Entropy of a five-state model with exclusions on the square lattice

Each site of the infinite square lattice is in one of the states a, b, c, d, e. Nearest neighbours must form one of the pairs aa, ab, ac, bd, ce, dd, in either order. All allowed configurations have weight 1. Bound κ = lim Z^(1/N), where Z sums these weights on a rectangle of N sites with free boundaries. The entropy per site is ln κ.

Bounds are rounded outwards (lower ones down, upper ones up), and the gaps between them come from the printed numbers.

Let λₙ and μₙ be the growth factors of Z per row on an open strip and on a cylinder, with rows of n sites. Building Z column by column instead uses a matrix S that is symmetric, because the weights are mirror symmetric. Rayleigh's principle for S, with half of a strip as trial vector, gives κ^(n−m) ≥ λₙ/λₘ for odd m < n, and tr Sⁿ gives κⁿ ≤ μₙ for even n (Calkin–Wilf).

Each growth factor is the top eigenvalue of a transfer matrix T. Rows equivalent under spatial symmetry form one class, as do those joined by a slash, which continue alike. Entry (i, j) sums the weights of all rows of class j that can follow one of class i. Rows that are forbidden, or that nothing can follow, are left out.

Strip of 1, on a, b, c, d, e: T = [1 1 1 0 0; 1 0 0 1 0; 1 0 0 0 1; 0 1 0 1 0; 0 0 1 0 0] has the characteristic factor x³ − 2x² − x + 1, so λ₁ ≈ 2.2470.
Strip of 2, on aa, ab, ac, bd, ce, dd: T = [1 2 2 0 0 0; 1 1 1 1 0 0; 1 1 1 0 1 0; 0 1 0 1 0 1; 0 0 1 0 1 0; 0 0 0 2 0 1] maps (29, 21, 20, 10, 7, 7) to (111, 80, 77, 38, 27, 27), so 38/10 ≤ λ₂ ≤ 27/7. Numerically, λ₂ ≈ 3.8280. Closing it changes nothing, so μ₂ = λ₂.
Strip of 3, on aaa, aab, aac, aba, abd, aca, ace, bab, bac, bdb, bdd, cac, cec, dbd, ddd, ece: T = [1 2 2 1 0 1 0 1 2 0 0 1 0 0 0 0; 1 1 1 1 1 1 0 0 0 0 0 0 0 0 0 0; 1 1 1 1 0 1 1 0 0 0 0 0 0 0 0 0; 1 2 2 0 0 0 0 1 2 1 0 1 0 0 0 0; 0 1 0 0 0 0 0 1 1 1 1 0 0 0 0 0; 1 2 2 0 0 0 0 1 2 0 0 1 1 0 0 0; 0 0 1 0 0 0 0 0 1 0 0 1 1 0 0 0; 1 0 0 1 2 1 0 0 0 0 0 0 0 1 0 0; 1 0 0 1 1 1 1 0 0 0 0 0 0 0 0 0; 0 0 0 1 2 0 0 0 0 0 0 0 0 1 1 0; 0 0 0 0 1 0 0 0 0 0 1 0 0 1 1 0; 1 0 0 1 0 1 2 0 0 0 0 0 0 0 0 1; 0 0 0 0 0 1 2 0 0 0 0 0 0 0 0 1; 0 0 0 0 0 0 0 1 0 1 2 0 0 0 1 0; 0 0 0 0 0 0 0 0 0 1 2 0 0 1 1 0; 0 0 0 0 0 0 0 0 0 0 0 1 1 0 0 0], so λ₃ ≈ 6.8273.
Cylinder of 3, on aaa, aab/aac, bdd, ddd: T = [1 6 0 0; 1 4 0 0; 0 0 2 1; 0 0 3 1] has the characteristic factor x² − 5x − 2, so μ₃ = (5 + √33)/2 ≈ 5.3723.
Cylinder of 4, on aaaa, aaab, aaac, abab, abac, abdb, acac, acec, bdbd, bddd, cece, dddd: T = [1 4 4 2 4 0 2 0 0 0 0 0; 1 3 3 1 2 1 1 0 0 0 0 0; 1 3 3 1 2 0 1 1 0 0 0 0; 1 2 2 1 2 2 1 0 1 0 0 0; 1 2 2 1 2 1 1 1 0 0 0 0; 0 1 0 1 1 2 0 0 1 1 0 0; 1 2 2 1 2 0 1 2 0 0 1 0; 0 0 1 0 1 0 1 2 0 0 1 0; 0 0 0 1 0 2 0 0 1 2 0 1; 0 0 0 0 0 1 0 0 1 3 0 1; 0 0 0 0 0 0 1 2 0 0 1 0; 0 0 0 0 0 0 0 0 2 4 0 1] maps (202, 139, 139, 120, 118, 44, 120, 43, 23, 9, 20, 8) to (2266, 1556, 1555, 1345, 1321, 497, 1340, 483, 257, 102, 226, 90), so 1340/120 ≤ μ₄ ≤ 102/9. Numerically, μ₄ ≈ 11.198.

Each eigenvalue lies between a Rayleigh quotient and the largest ratio (Tv)ᵢ/vᵢ of a positive vector (Collatz–Wielandt), and what follows uses those enclosures unrounded, or the exact values. The table takes the best m, and gives the least gap so far in ln κ over the entropy, Δ ≈ 0.593 per site. The time at n = 5 includes finding μ₅.
n | m | κ ≥ | κ ≤ | gap/Δ | time
2 | 1 | 1.7036 | 1.9566 | 23% | <0.01 s
3 | 1 | 1.7431 | – | 19% | <0.01 s
4 | 3 | 1.8028 | 1.8294 | 2.5% | 0.03 s
5 | 3 | 1.8047 | – | 2.3% | 0.04 s
6 | 5 | 1.8074 | 1.8144 | 0.65% | 0.4 s
7 | 5 | 1.8075 | – | 0.64% | 0.7 s
8 | 7 | 1.8077 | 1.8104 | 0.25% | 13 s

Parity matters here: μ₃^(1/3) = 1.751 is below κ. The trial vector may also weight the states a, b, c, d, e along each side of the strip: (3, 2, 2, 1, 1) lifts √(λ₃/λ₁) from 1.7431 to 1.8041, and (3, 3, 3, 1, 1) lifts √(λ₅/λ₃) from 1.8047 to 1.8076.

Altogether 0.5920 ≤ ln κ ≤ 0.5936. With activities exp(∓0.1) for state a, μ₈ gives κ ≤ 1.6926 and κ ≤ 1.9404. By convexity, with κ ≥ 1.8077, its share ρ of the sites obeys 0.657 ≤ ρ ≤ 0.709.